Temple and Schur bounds for Ni₄ as a square

All 4 sites are Ni²⁺ (s = 1). H = Σ J Sᵢ·Sⱼ over 4 bonds (model values, cm⁻¹):
J = 25 on 1–4
J = 20 on 3–4
J = 18 on 1–2, 2–3
Bound E(S), the lowest energy of total spin S, and find the ground state's spin.

Bounds are rounded outwards (lower ones down, upper ones up), and the squared elements w and the terms of Schur's sum are rounded up. Errors and differences come from the printed numbers.

With S(…) summing spins, H is H₀ = 18 S(1,3)·S(2,4) plus V = 7 S₁·S₄ + 2 S₃·S₄. If S(1,3) and S(2,4) have spins a and b, H₀ has Kambe's levels ε = −9 a(a+1) − 9 b(b+1) + 9 S(S+1). Piece by piece,
  2 S₄·S(1,3) ≥ −2×1×(2 + 1) = −6
  5 S₁·S₄ ≥ −5×1×(1 + 1) = −10
Pairs in several pieces get their full J: 5 + 2 = 7 on 1–4. So V ≥ −6 − 10 = −16.

By Weyl, a sector's nth level is at least its nth ε − 16; ρ is this bound for n = 2. Its first Kambe state has ⟨H⟩ = η ≥ E, where each bond of V adds J × projection factors × the dot product of the groups it joins. V's squared elements w to other states follow from 6j symbols, and only nonzero ones are listed. Temple gives E ≥ η − Σw/(ρ − η) if η < ρ. The Schur complement gives E ≥ L if L < ρ and Σ w/(ε − 16 − L) ≤ η − L.

S = 0, 3 multiplets: (a, b) = (2, 2) at ε = −108, (1, 1) at −36, (0, 0) at 0.
  η = −108 + 7×(1/2)×(1/2)×(−6) + 2×(1/2)×(1/2)×(−6) = −121.5, and ρ = −52.
  To (1, 1) at −36: w = (7 − 2)²×5/12 < 10.42
  Temple: E ≥ −121.5 − 10.42/69.5 ≥ −121.650.
  Schur: L = −121.65 works, as 10.42/69.65 ≤ 0.1497 ≤ 0.15.

S = 1, 6 multiplets: (a, b) = (2, 2) at ε = −90, (1, 2) at −54, (2, 1) at −54, (1, 1) at −18, …
  η = −90 + 7×(1/2)×(1/2)×(−5) + 2×(1/2)×(1/2)×(−5) = −101.25, and ρ = −70.
  To (1, 2) at −54: w = (7 − 2)²×3/16 = 4.6875
  To (2, 1) at −54: w = (7 + 2)²×3/16 < 15.19
  To (1, 1) at −18: w = (7 − 2)²×5/16 = 7.8125
  Temple: E ≥ −101.25 − 27.69/31.25 ≥ −102.137.
  Schur: L = −101.987 works, as 4.6875/31.987 + 15.19/31.987 + 7.8125/67.987 ≤ 0.1466 + 0.4749 + 0.115 = 0.7365 ≤ 0.737.

Diagonalization certifies −121.628832 ≤ E(0) ≤ −121.628831. Errors from that upper end, relative to η − E ≈ −121.5 + 121.628831 = 0.128831, with Schur and Ritz keeping the lowest Kambe states exactly:
  Weyl: ≥ −124 (1841%)
  Temple: ≥ −121.650 (16%)
  1 state: ≥ −121.65 (16%), ≤ −121.5 (100%)
  2 states: ≥ −121.628898 (0.052%), ≤ −121.62839 (0.34%)
Second-order perturbation theory, −121.5 − 10.42/72 ≈ −121.645, is too low by 13% of η − E.

For other spins Weyl gives E(2) ≥ −70 from (2, 2), E(3) ≥ −16 from (2, 2), E(4) ≥ 56 from (2, 2). So S = 0 is lowest, by between −101.987 + 121.628831 = 19.641831 and −101.25 + 121.628832 = 20.378832 cm⁻¹.